Temple's bound for an excited level of H₈⁷⁺ as a piece of the face-centred cubic lattice

Nuclei 1–8, each of charge 1, are fixed at (0,0,2), (1,0,1), (2,0,0), (2,0,2), (2,1,1), (2,2,2), (3,1,2) and (4,0,2), in units of 3/√2. An electron in ℝ³, at distances r₁, …, r₈ from them, has H = −½Δ − 1/r₁ − … − 1/r₈ in atomic units. We enclose the lowest level E that transforms like x under C₂, about the centroid, from a trial function's mean ⟨H⟩ and variance σ².

Bounds are rounded outwards (lower ones down, upper ones up), and gaps come from the printed numbers. Each basis's ⟨H⟩ and Eckart's numerator are rounded up, and ρ and Eckart's denominator down.

The point group C₂ makes the sites within {1,8}, {2,7} and {3,6} equivalent. The distances, which the sums use unrounded, are
site | to 1 | to 2 | to 3 | to 4 | to 5 | to 6 | to 7 | to 8 | others' charge/distance, summed
1 | 0 | 3 | 6 | 4.24 | 5.20 | 6 | 6.71 | 8.49 | 1.36
2 | 3 | 0 | 3 | 3 | 3 | 5.20 | 5.20 | 6.71 | 1.87
3 | 6 | 3 | 0 | 4.24 | 3 | 6 | 5.20 | 6 | 1.59
4 | 4.24 | 3 | 4.24 | 0 | 3 | 4.24 | 3 | 4.24 | 1.94
5 | 5.20 | 3 | 3 | 3 | 0 | 3 | 3 | 5.20 | 2.05

All trial functions below have E's symmetry. If ρ is at most the next level of that symmetry, then ⟨(H−E)(H−ρ)⟩ ≥ 0, so E ≥ ⟨H⟩ − σ²/(ρ − ⟨H⟩) once ⟨H⟩ < ρ. Birman–Schwinger with N Sturmian shells on each of the 8 sites and a bounded tail certifies these floors under the first three such levels:
N | lowest | second | third | time
2 | −5.56 | −5.56 | −5.56 | 30 ms
4 | −2.99 | −2.92 | −2.90 | 40 ms
6 | −2.53 | −2.30 | −2.16 | 0.1 s
8 | −2.44 | −2.19 | −1.95 | 0.8 s
9 | −2.422 | −2.171 | −1.913 | 2.0 s
So take ρ = −2.18.

As a first trial function u, add up
e^(−0.5rᵢ²) + e^(−3rᵢ²) for i = 1, and its negative for i = 8;
e^(−0.1rᵢ²) + 10e^(−0.5rᵢ²) + 6e^(−3rᵢ²) for i = 2, and its negative for i = 7;
3e^(−0.5rᵢ²) + e^(−3rᵢ²) for i = 3, and its negative for i = 6.
With T = −½Δ and V = T − H, normalized u has ⟨T⟩ = 0.667, ⟨V⟩ = 2.990, ‖Tu‖² = 1.242, 2⟨Tu,Vu⟩ = 5.529 and ⟨V²⟩ = 10.060. So ⟨H⟩ is in [−2.324, −2.323] and σ² = ‖Hu‖² − ⟨H⟩² ≈ 1.242 − 5.529 + 10.060 − 5.399, from unrounded integrals, is at most 0.374, which gives E ≥ −2.324 − 0.374/0.143 ≥ −4.94.

Now give each site Gaussians with exponents 0.01×2.5ʲ, j = 0–32 for s, 0–16 for p, 0–7 for d and 2–5 for f, and keep their combinations of that symmetry; the interval integrals take 40 s. Temple uses the Ritz vector, and Lehmann's bound is Temple's maximized over the basis, which grows in j or in angular momentum, whichever gives the smaller σ². The split is the percentage of σ² within 0.12 of a site, from 0.12 to 1.2, and beyond 1.2 (uncertified).
basis | size | ⟨H⟩ | σ² ≤ | split | Temple | Lehmann | its gap/(−E)
s, j≤4 | 15 | −2.297 | 0.379 | 35/50/15 | −5.54 | −5.34 | 127%
s, j≤7 | 24 | −2.344 | 0.266 | 71/16/13 | −3.97 | −3.77 | 59%
s, j≤11 | 36 | −2.346 | 0.0946 | 46/18/36 | −2.92 | −2.88 | 22%
sp, j≤11 | 192 | −2.397 | 0.0451 | 84/5/11 | −2.61 | −2.59 | 8.0%
sp, j≤16 | 272 | −2.3973 | 0.0112 | 37/20/43 | −2.449 | −2.441 | 1.8%
spd, j≤16 | 424 | −2.3999 | 0.00415 | 93/1/6 | −2.419 | −2.419 | 0.80%
spd, j≤21 | 439 | −2.39996 | 0.000699 | 57/8/35 | −2.4032 | −2.4030 | 0.13%
spd, j≤26 | 454 | −2.39996 | 0.000345 | 13/16/71 | −2.4016 | −2.4014 | 0.060%
spdf, j≤26 | 570 | −2.400041 | 6.43×10⁻⁵ | 63/14/23 | −2.40034 | −2.40031 | 0.011%
spdf, j≤32 | 588 | −2.400041 | 2.74×10⁻⁵ | 12/33/55 | −2.40017 | −2.40015 | 0.0045%
In the last row Temple's bound is 2.74×10⁻⁵/0.220 ≈ 0.00012 under ⟨H⟩, and beats the Sturmian floor −2.422.

Raising the top exponent from 23283 to 2.3×10⁶ divides σ² by 5.9 and lifts Temple's bound by 0.016, while the unrounded ⟨H⟩ moves by 6×10⁻⁹. A missing cusp costs variance in proportion to (charge × ψ)² at the site. The best ψ has |ψ| = 0.046 at {1,8}, |ψ| = 0.39 at {2,7}, |ψ| = 0.12 at {3,6}, |ψ| < 0.0001 at {4} and |ψ| < 0.0001 at {5}, which, counting every site, predicts shares of 1%, 90%, 9%, <1% and <1%; within 0.12 of the sites, the row spd, j≤16 has 1%, 90%, 8%, <1% and <1%.

Leaving out some of the 588 functions moves the two unrounded bounds as follows:
left out | ⟨H⟩ rises by | Lehmann falls by
j>11 | 5.8×10⁻⁶ | 0.15
exponents up to 0.025 | 3.5×10⁻⁸ | 1.0×10⁻⁶
p | 0.0018 | 0.032
d | 0.0011 | 0.013
f | 7.7×10⁻⁵ | 0.0011
those on {1,8} | 0.00082 | 0.0044
those on {2,7} | 0.049 | 0.54
those on {3,6} | 0.0046 | 0.0065
those on {4} | 0.00023 | 0.0047
those on {5} | 0.00037 | 0.0072

The second level's floor from N = 4, −2.92, is under E itself and can't serve as ρ. With ρ = −2.3 from N = 6, Temple's last gap would be 0.00027 in place of 0.00012. Lehmann's method with two levels under ρ = −1.92 gives E ≥ −2.40009. Its floor for the second level of this symmetry, with the second Ritz value, puts that level in [−2.14801, −2.14786], which is [0.25203, 0.25223] above E. By Eckart's inequality, at most (⟨H⟩ − E)/(ρ − E) ≤ 4.9×10⁻⁵/0.220 ≤ 0.00023 of the last Ritz vector's squared norm lies outside the true state. Altogether −2.40009 ≤ E ≤ −2.400041.